The order of the levels of a Jaffe halo

In the continuum in three dimensions, H = −½∇² + V(r) (ħ = 1, unit mass), with V(r) = −50 ln(1 + 1/r). A level's label starts with its number of radial nodes plus one. In what order do the lowest levels come, and how short a proof does each step have?

Bounds are rounded outwards (lower ones down, upper ones up), and each staircase's heights away from the curve that it bounds, sometimes with an extra margin. Gaps between levels come from the printed numbers.

At a fixed energy ε, w = √r times the radial function obeys w″ = Qw in the variable ln r, with Q = (ℓ + ½)² + 2r²(V − ε). By Sturm's theorem its zeros count the sector's levels below ε, and raising Q can only remove zeros. So a staircase above Q can prove that one level is below ε, and a staircase below Q that the next is above. The table lists consecutive levels from a validated integration, with the running number of states, not counting spin. It then gives the gap to the next level, between the middles of their intervals and relative to the lower one's binding energy, a separating ε, and the fewest steps found for the two staircases, with at most 60 each and round radii.

level | E between | states | gap | ε | steps
1s | −72.11 and −72.10 | 1 | 33% | −55 | 5 + 3
1p | −48.36 and −48.35 | 4 | 13% | −46 | 14 + 13
2s | −42.11 and −42.10 | 5 | 16% | −37 | 11 + 8
1d | −35.45 and −35.44 | 10 | 9.2% | −34 | 14 + 16
2p | −32.20 and −32.19 | 13 | 10% | −31 | 30 + 22
3s | −28.82 and −28.81 | 14 | 5.4% | −27.7 | 47 + 20
1f | −27.25 and −27.24 | 21 | 7.0% | −26.3 | 14 + 21
2d | −25.35 and −25.34 | 26 | 7.9% | −24.4 | 25 + 30
3p | −23.36 and −23.35 | 29 | – | – | –

Two of these pairs of staircases are written out below. On a step of height ±k², let a be k times its length in ln r. Then y = w′/w becomes k(y + k tanh a)/(k + y tanh a) for +k², and k(y − k tan a)/(k + y tan a) for −k². A finite first step starts w at y = k, and the last step adds a zero if it's entered with y < −k. A wall is an infinitely high step, which starts w at zero or ends the count. Each row gives the radius where a step ends, its height (proved in interval arithmetic), a, the new y and the zeros so far. The proof itself uses unrounded a and y.

For 1p < −46, Q = 2.25 + 92r² − 100r² ln(1/r + 1), and a staircase above Q must give at least one zero:
r | height | a | y | zeros
0.084 | 2.26 | – | 1.503 | 0
0.125 | 1.1 | 0.4169 | 1.225 | 0
0.16 | 0.26 | 0.1259 | 0.9906 | 0
0.195 | −0.46 | 0.1342 | 0.7510 | 0
0.23 | −1.14 | 0.1763 | 0.4984 | 0
0.27 | −1.75 | 0.2121 | 0.1975 | 0
0.32 | −2.33 | 0.2593 | −0.2006 | 0
0.45 | −2.81 | 0.5715 | −1.385 | 0
0.52 | −1.87 | 0.1977 | −2.082 | 0
0.59 | −0.23 | 0.06057 | −2.865 | 0
0.68 | 2.97 | 0.2447 | −4.077 | 0
0.81 | 9.86 | 0.5493 | −7.146 | 0
1.15 | 41.18 | 2.249 | 9.767 | 1
∞ | wall | – | – | 1

For 2s > −46, Q = 0.25 + 92r² − 100r² ln(1/r + 1), and a staircase below Q must give at most one zero:
r | height | a | y | zeros
0.0165 | 0.16 | – | 0.4000 | 0
0.034 | −0.04 | 0.1446 | 0.2872 | 0
0.054 | −0.35 | 0.2737 | 0.1066 | 0
0.076 | −0.75 | 0.2960 | −0.1518 | 0
0.1 | −1.23 | 0.3044 | −0.5226 | 0
0.13 | −1.85 | 0.3569 | −1.202 | 0
0.175 | −2.77 | 0.4947 | −3.440 | 0
0.53 | −5.09 | 2.500 | −0.8201 | 1
0.62 | −3.69 | 0.3013 | −1.634 | 1
0.72 | −1.31 | 0.1711 | −2.431 | 1
0.87 | 2.79 | 0.3161 | −3.463 | 1
1.6 | 11.96 | 2.107 | −3.771 | 1
∞ | 111.47 | – | k ≈ 10.56 | 1

For 2s < −37, Q = 0.25 + 74r² − 100r² ln(1/r + 1), and a staircase above Q must give at least two zeros:
r | height | a | y | zeros
0.043 | 0.26 | – | 0.5099 | 0
0.069 | −0.2 | 0.2115 | 0.3325 | 0
0.097 | −0.7 | 0.2850 | 0.07828 | 0
0.13 | −1.33 | 0.3377 | −0.3191 | 0
0.17 | −2.15 | 0.3934 | −1.020 | 0
0.38 | −3.18 | 1.434 | 4.426 | 1
0.66 | −7.68 | 1.530 | −1.581 | 1
0.79 | −4.61 | 0.3860 | −3.503 | 1
0.95 | 2.14 | 0.2698 | −8.442 | 1
1.4 | 39.65 | 2.442 | 6.988 | 2
∞ | wall | – | – | 2

For 1d > −37, Q = 6.25 + 74r² − 100r² ln(1/r + 1), and a staircase below Q must give no zeros:
r | height | a | y | zeros
0.195 | 2.17 | – | 1.473 | 0
0.26 | 0.58 | 0.2191 | 1.155 | 0
0.32 | −0.69 | 0.1725 | 0.8135 | 0
0.39 | −1.83 | 0.2676 | 0.3800 | 0
0.71 | −2.75 | 0.9935 | −1.602 | 0
0.85 | −0.76 | 0.1569 | −2.454 | 0
1.05 | 3.52 | 0.3965 | −3.445 | 0
∞ | 14.07 | – | k ≈ 3.751 | 0